An electron in a disc with a magnetic field: hypervirial bounds

In effective atomic units, H = ½(−i∇ + A)² acts in the 2D continuum region r < 8, with ψ = 0 at r = 8. The vector potential A_φ = 0.05r describes a uniform field B = 0.1. States go as e^(imφ). Use moments of the density to locate E, the second level with m = −1, and its force on the wall at r = R = 8, meaning −∂E/∂R at fixed potential. Levels are counted within that sector.

Bounds, including intermediate ones, are rounded outwards (lower ones down, upper ones up). Gaps come from the printed numbers.

Here ½(m/r + A_φ)² = 0.5/r² − 0.05 + 0.00125r². With r = 8x and e = 128E, u = √r × (radial function) obeys −u″ + Qu = eu, where Q = (3/4)/x² − 32/5 + (256/25)x². Let ∫u² dx = 1 and w = u′(1)². For g(0) = 0, the commutator with g∂ + ∂g gives ⟨Dg⟩ = g(1)w, where Dg = ½g‴ + 2(e − Q)g′ − Q′g. So
  g = x: w = 2e + 64/5 − (1024/25)⟨x²⟩
  g = x²: w = 4e⟨x⟩ − (3/2)⟨1/x⟩ + (128/5)⟨x⟩ − (1536/25)⟨x³⟩
  g = x³: w = 6e⟨x²⟩ + (192/5)⟨x²⟩ − (2048/25)⟨x⁴⟩
  g = x⁴: w = 8e⟨x³⟩ + (15/2)⟨x⟩ + (256/5)⟨x³⟩ − (512/5)⟨x⁵⟩
  g = x⁵: w = 10e⟨x⁴⟩ + 24⟨x²⟩ + 64⟨x⁴⟩ − (3072/25)⟨x⁶⟩
  g = x⁶: w = 12e⟨x⁵⟩ + (105/2)⟨x³⟩ + (384/5)⟨x⁵⟩ − (3584/25)⟨x⁷⟩
  g = x⁷: w = 14e⟨x⁶⟩ + 96⟨x⁴⟩ + (448/5)⟨x⁶⟩ − (4096/25)⟨x⁸⟩
  g = x⁸: w = 16e⟨x⁷⟩ + (315/2)⟨x⁵⟩ + (512/5)⟨x⁷⟩ − (4608/25)⟨x⁹⟩
If Dg > 0 inside and g(1) ≤ 0, the two sides have opposite signs, so no level has that e. Dg is linear in e, so checking two energies excludes all between. The windows below are placed knowing the levels, from local-energy bounds.

g = 2x − x² − 235x³ + 1077x⁴ − 1816x⁵ + 1332x⁶ − 359x⁷ has g(1) = 0 and
  x·Dg = e(4x − 4x² − 1410x³ + 8616x⁴ − 18160x⁵ + 15984x⁶ − 5026x⁷) + 3/2 + (128/5)x + (80519/10)x² − (1317248/25)x³ + (3128346/25)x⁴ − (657184/5)x⁵ − (39936/5)x⁶ + (4774592/25)x⁷ − (4773888/25)x⁸ + (1470464/25)x⁹.
At e = 20 that is 3/2 + (528/5)x + (79719/10)x² − (2022248/25)x³ + (7436346/25)x⁴ − (2473184/5)x⁵ + (1558464/5)x⁶ + (2261592/25)x⁷ − (4773888/25)x⁸ + (1470464/25)x⁹, which stays above 1.4 on 0 < x < 1, coming closest near x = 0.
At e = 27 that is 3/2 + (668/5)x + (79439/10)x² − (2268998/25)x³ + (8944146/25)x⁴ − (3108784/5)x⁵ + (2117904/5)x⁶ + (1382042/25)x⁷ − (4773888/25)x⁸ + (1470464/25)x⁹, which stays above 1 on 0 < x < 1, coming closest near x = 0.75.
This excludes 20 ≤ e ≤ 27.

g = x − 9x² + 97x³ − 834x⁴ + 3250x⁵ − 6335x⁶ + 6548x⁷ − 3450x⁸ + 732x⁹ has g(1) = 0 and
  x·Dg = e(2x − 36x² + 582x³ − 6672x⁴ + 32500x⁵ − 76020x⁶ + 91672x⁷ − 55200x⁸ + 13176x⁹) + 27/2 + (64/5)x − (32427/5)x² + (2042096/25)x³ − (18736767/50)x⁴ + (20716544/25)x⁵ − (4722507/5)x⁶ + (1815104/5)x⁷ + (2774528/5)x⁸ − (24712448/25)x⁹ + 635904x¹⁰ − (749568/5)x¹¹.
At e = 29 that is 27/2 + (354/5)x − (37647/5)x² + (2464046/25)x³ − (28411167/50)x⁴ + (44279044/25)x⁵ − (15745407/5)x⁶ + (15107544/5)x⁷ − (5229472/5)x⁸ − (15159848/25)x⁹ + 635904x¹⁰ − (749568/5)x¹¹, which stays above 0.27 on 0 < x < 1, coming closest near x = 0.55.
At e = 39 that is 27/2 + (454/5)x − (39447/5)x² + (2609546/25)x³ − (31747167/50)x⁴ + (52404044/25)x⁵ − (19546407/5)x⁶ + (19691144/5)x⁷ − (7989472/5)x⁸ − (11865848/25)x⁹ + 635904x¹⁰ − (749568/5)x¹¹, which stays above 0.36 on 0 < x < 1, coming closest near x = 0.30.
This excludes 29 ≤ e ≤ 39.

Local-energy bounds show that the second level is the only one between e = 39 and 73, with the next Δ ≈ 54.3 higher. For each degree of g, linear programs extend chains of excluded windows inwards from those two values until the steps become small, each aimed part of the way to the known level and checked exactly. On what is left, any g with g(1) = 1 puts w between the extremes of Dg.
degree | new windows | e ≥ | e ≤ | gap/Δ | w ≥ | w ≤ | seconds
4 | 0 | 39 | 73 | 0.63 | – | – | 0.05
6 | 0 | 39 | 73 | 0.63 | – | – | 0.06
8 | 0 | 39 | 73 | 0.63 | – | – | 0.09
10 | 5 | 42 | 73 | 0.57 | – | – | 0.2
12 | 15 | 45.0 | 47.6 | 0.048 | 89.0 | 94.2 | 0.6
14 | 12 | 46.14 | 46.48 | 0.0063 | 91.25 | 91.91 | 0.6
16 | 15 | 46.225 | 46.269 | 8.1e-4 | 91.418 | 91.505 | 0.9
The best of these give 0.36113 ≤ E ≤ 0.36148, and the force w/(2R³) = w/1024 lies between 0.089275 and 0.089361.

The eigenfunction has e ≈ 46.25, ⟨x⟩ ≈ 0.5240 and ⟨x²⟩ ≈ 0.3377 (uncertified), so the first relation reads w ≈ 92.50 + 12.80 − 13.83 ≈ 91.5.